Two unequal rooms joined by two doors

The hard box 0 < x < 13, 0 < y < 7 has a thin hard wall at x = 7, open for 0 < y < 2 and 3 < y < 4. Bound the lowest levels of the continuum −∇².

Bounds, including those on the lowest level's shift, are rounded outwards (lower ones down, upper ones up). Gaps, percentages and the shift come from the printed numbers.

Without the wall, the first levels are 218π²/8281 = 0.2598 and 365π²/8281 = 0.4350. With the doors shut, the first is 2π²/49 = 0.402840996. At energy E, the mode sin qy with q = mπ/7 has κ = √(q² − E), and with unit value at the wall and zero at both ends, its slope drops there by D = κ(coth 7κ + coth 6κ).

Weinstein's method lowers the levels by relaxing ψ = 0 on the wall to the single condition ∫gψ dy = 0. Take g = 9 on (2, 2.25), 5 on (2.25, 2.75), 10 on (2.75, 3), 12 on (4, 4.25) and 3 on (4.25, 7), so that G = ∫g sin qy dy = [9 cos(2q) − 4 cos(9q/4) + 5 cos(11q/4) − 10 cos(3q) + 12 cos(4q) − 9 cos(17q/4) − 3 cos(7q)]/q. At E = 0.393:

m | κ | D | G | G²/D ≤
1 | 0.437698i | −6.394 | 13.841 | −29.96
2 | 0.6424 | 1.2855 | −2.1633 | 3.65
3 | 1.1915 | 2.383 | 0.541 | 0.13
4 | 1.6822 | 3.3644 | −4.6000 | 6.29
5 | 2.1546 | 4.309 | −2.778 | 1.80
6 | 2.619 | 5.238 | −1.288 | 0.32
7 | 3.0784 | 6.157 | 6.771 | 7.45
8 | 3.535 | 7.070 | 1.855 | 0.49
9 | 3.990 | 7.980 | −3.338 | 1.40
10 | 4.444 | 8.888 | −2.369 | 0.64

The later terms add at most 6.02, for a total of at most −1.77. A negative total means that the constraint removes the one level below E, so λ₁ ≥ 0.393. From above, let ψ solve −∇²ψ = Eψ in each room. Across the doors it is piecewise linear, with 0 at the ends and 4 at 1, 5 at 1.5 and 6 at 3.5. Its transform is F = [2 sin(q) + 12 sin(3q/2) − 10 sin(2q) − 12 sin(3q) + 24 sin(7q/2) − 12 sin(4q)]/q². At E = 0.398:

m | κ | D | F | F²D ≤
1 | 0.4433729i | −12.516 | 5.6253 | −396.0
2 | 0.6385 | 1.278 | 4.361 | 24.4
3 | 1.1894 | 2.379 | 1.758 | 7.4
4 | 1.6807 | 3.361 | 3.567 | 42.8
5 | 2.1535 | 4.307 | 4.415 | 84.0
6 | 2.618 | 5.236 | −0.096 | 0.1
7 | 3.0776 | 6.155 | −3.6476 | 81.9
8 | 3.5345 | 7.069 | −1.402 | 13.9
9 | 3.9896 | 7.979 | 1.252 | 12.6
10 | 4.4434 | 8.887 | −0.054 | 0.1

The later terms add at most 102.1, for a total of at most −26.7. This has the sign of ∫|∇ψ|² − Eψ², so λ₁ ≤ 0.398. With several functions of each kind the sums become matrices, whose negative eigenvalues count the levels. The first row below starts afresh, with a constant g on each piece of wall and a single hat function in each door, and later rows subdivide these, most finely near the wall's tips.

functions g, ψ | λ₁ | λ₂ | λ₃ | λ₄ | λ₁'s gap/shift | time
2, 2 | 0.3895 to 0.3983 | 0.4607 to 0.4693 | 0.947 to 0.983 | 0.996 to 1.005 | 126% | 90 ms
8, 6 | 0.3950 to 0.3967 | 0.4656 to 0.4674 | 0.9660 to 0.9733 | 1.001 to 1.004 | 24% | 0.1 s
16, 13 | 0.39565 to 0.39606 | 0.4662 to 0.4667 | 0.9685 to 0.9704 | 1.002 to 1.003 | 5.9% | 0.2 s
34, 30 | 0.395837 to 0.395871 | 0.4664 to 0.4665 | 0.9693 to 0.9695 | 1.002 to 1.003 | 0.49% | 0.3 s

The shift of λ₁ from the shut room is 0.006969 to 0.007004, and the table divides by the first. That is 4.9% of what removing the wall would give, with 43% of it open.